The hyperfine ground state of a trapped electron with 110 nuclei

A spin 1/2, S₁, has H = Σ A S₁·I (model values, MHz) with 6 × ³⁹K (I = 3/2, A = 40), 8 × ³⁵Cl (I = 3/2, A = 30), 12 × ¹⁹F (I = 1/2, A = 24), 12 × ²³Na (I = 3/2, A = 15), 24 × ³⁹K (I = 3/2, A = 6), 24 × ¹⁹F (I = 1/2, A = 2) and 24 × ¹⁹F (I = 1/2, A = 1). Bound the lowest energy E₀.

Bounds are rounded outwards (lower ones down, upper ones up), term by term in the sums for δ. Errors come from the printed bounds.

E₀ is at least the sum of the minima of H's parts, and for spins a ≤ b a dot product lies between −a(b+1) and ab. Nucleus by nucleus, E₀ ≥ −6×40×(1/2)×(3/2 + 1) − 8×30×(1/2)×(3/2 + 1) − 12×24×(1/2)×(1/2 + 1) − 12×15×(1/2)×(3/2 + 1) − 24×6×(1/2)×(3/2 + 1) − 24×2×(1/2)×(1/2 + 1) − 24×1×(1/2)×(1/2 + 1) = −1275.

Call the groups' total spins S₂ to S₈. A star of bonds has no sign problem, so by Perron–Frobenius the ground state has each at its largest size, K = 6×3/2 = 9 for S₂, 8×3/2 = 12 for S₃, 12×1/2 = 6 for S₄, 12×3/2 = 18 for S₅, 24×3/2 = 36 for S₆, 24×1/2 = 12 for S₇ and 24×1/2 = 12 for S₈. Lieb–Mattis gives its total spin, S = |9 + 12 + 6 + 18 + 36 + 12 + 12 − 1/2| = 209/2. The collinear state gives E₀ ≤ −(1/2)×(40×9 + 30×12 + 24×6 + 15×18 + 6×36 + 2×12 + 1×12) = −693, and group by group E₀ ≥ −40×(1/2)×(9 + 1) − 30×(1/2)×(12 + 1) − 24×(1/2)×(6 + 1) − 15×(1/2)×(18 + 1) − 6×(1/2)×(36 + 1) − 2×(1/2)×(12 + 1) − 1×(1/2)×(12 + 1) = −752.

Slice the couplings into nested layers, each with one coupling to a sum of spins S(…):
  10 S₁·S₂ ≥ −10×(1/2)×(9 + 1) = −50
  6 S₁·S(2,3) ≥ −6×(1/2)×(21 + 1) = −66
  9 S₁·S(2,3,4) ≥ −9×(1/2)×(27 + 1) = −126
  9 S₁·S(2,3,4,5) ≥ −9×(1/2)×(45 + 1) = −207
  4 S₁·S(2…6) ≥ −4×(1/2)×(81 + 1) = −164
  S₁·S(2…7) ≥ −1×(1/2)×(93 + 1) = −47
  S₁·S(2…8) ≥ −1×(1/2)×(105 + 1) = −53
So E₀ ≥ −713.

For spin 1/2 and A > 0 the ground state has every group up and the central spin down, mixed with single flip-flops. Its energy is −ΣAK/2 − δ, where the secular equation reads δ = Σ A²K/(2ΣAK + 2δ − A). Here 2ΣAK = 2772 and A²K = 40²×9 = 14400, 30²×12 = 10800, 24²×6 = 3456, 15²×18 = 4050, 6²×36 = 1296, 2²×12 = 48, 1²×12 = 12. The right side falls with δ, so upper and lower bounds alternate, starting from half the largest A:
  δ ≤ 20 gives δ ≥ 14400/2772 + 10800/2782 + 3456/2788 + 4050/2797 + 1296/2806 + 48/2810 + 12/2811 ≥ 5.19 + 3.88 + 1.23 + 1.44 + 0.46 + 0.01 + 0.004 = 12.214
  δ ≥ 12.214 gives δ ≤ 14400/2756.428 + 10800/2766.428 + 3456/2772.428 + 4050/2781.428 + 1296/2790.428 + 48/2794.428 + 12/2795.428 ≤ 5.23 + 3.91 + 1.25 + 1.46 + 0.47 + 0.02 + 0.005 = 12.345
  δ ≤ 12.345 gives δ ≥ 14400/2756.69 + 10800/2766.69 + 3456/2772.69 + 4050/2781.69 + 1296/2790.69 + 48/2794.69 + 12/2795.69 ≥ 5.223 + 3.903 + 1.246 + 1.455 + 0.464 + 0.017 + 0.004 = 12.312
  δ ≥ 12.312 gives δ ≤ 14400/2756.624 + 10800/2766.624 + 3456/2772.624 + 4050/2781.624 + 1296/2790.624 + 48/2794.624 + 12/2795.624 ≤ 5.224 + 3.904 + 1.247 + 1.456 + 0.465 + 0.018 + 0.005 = 12.319
So E₀ ≥ −(2772/4 + 12.319) = −705.319, and E₀ ≤ −705.312.

From above, couple spins of sizes a and b to c (a ⊗ b → c), step by step. In a coupled state Sᵢ acts as gᵢS(X) (projection theorem), with g = 1 at first. Joining X to Y adds the energy G times the product S(X)·S(Y), where G = Σ A gᵢgⱼ over the bonds between them:
  Align S(2,3,4,5) to 45: g = 2/15 for spin 6, 1/5 for spin 9, 4/15 for spin 12 and 2/5 for spin 18.
  Align S(6,7,8) to 60: g = 1/5 for spin 12 and 3/5 for spin 36.
  S₁ with S(2,3,4,5), 1/2 ⊗ 45 → 89/2: product (2024.75 − 0.75 − 2070)/2 = −23, G = 40×(1/5) + 30×(4/15) + 24×(2/15) + 15×(2/5) = 25.2, energy −579.6; g scales by (0.75 − 23)/2024.75 = −1/91 and 92/91.
  S(1…5) with S(6,7,8), 89/2 ⊗ 60 → 209/2: product (11024.75 − 2024.75 − 3660)/2 = 2670, G = 6×(−1/91)×(3/5) + 2×(−1/91)×(1/5) + 1×(−1/91)×(1/5) = −3/65, energy −1602/13.
So E₀ ≤ −579.6 − 1602/13 = −45684/65, with S = 209/2.

Diagonalizing 8 states certifies −705.3158 ≤ E₀ ≤ −705.3157 MHz. Measured from the upper end, and relative to the 12.3157 that it gains below the collinear state, the errors are 4626% for nuclei, 379% for groups, 62% for layers, 0.027% for δ's lower bound on E₀ and 20% for the coupled state. At total Sᶻ = 209/2, ⟨Sᶻ⟩ ≈ −0.491 for S₁, 8.996 for S₂, 11.997 for S₃, 5.999 for S₄, 17.999 for S₅, 36.000 for S₆, 12.000 for S₇ and 12.000 for S₈.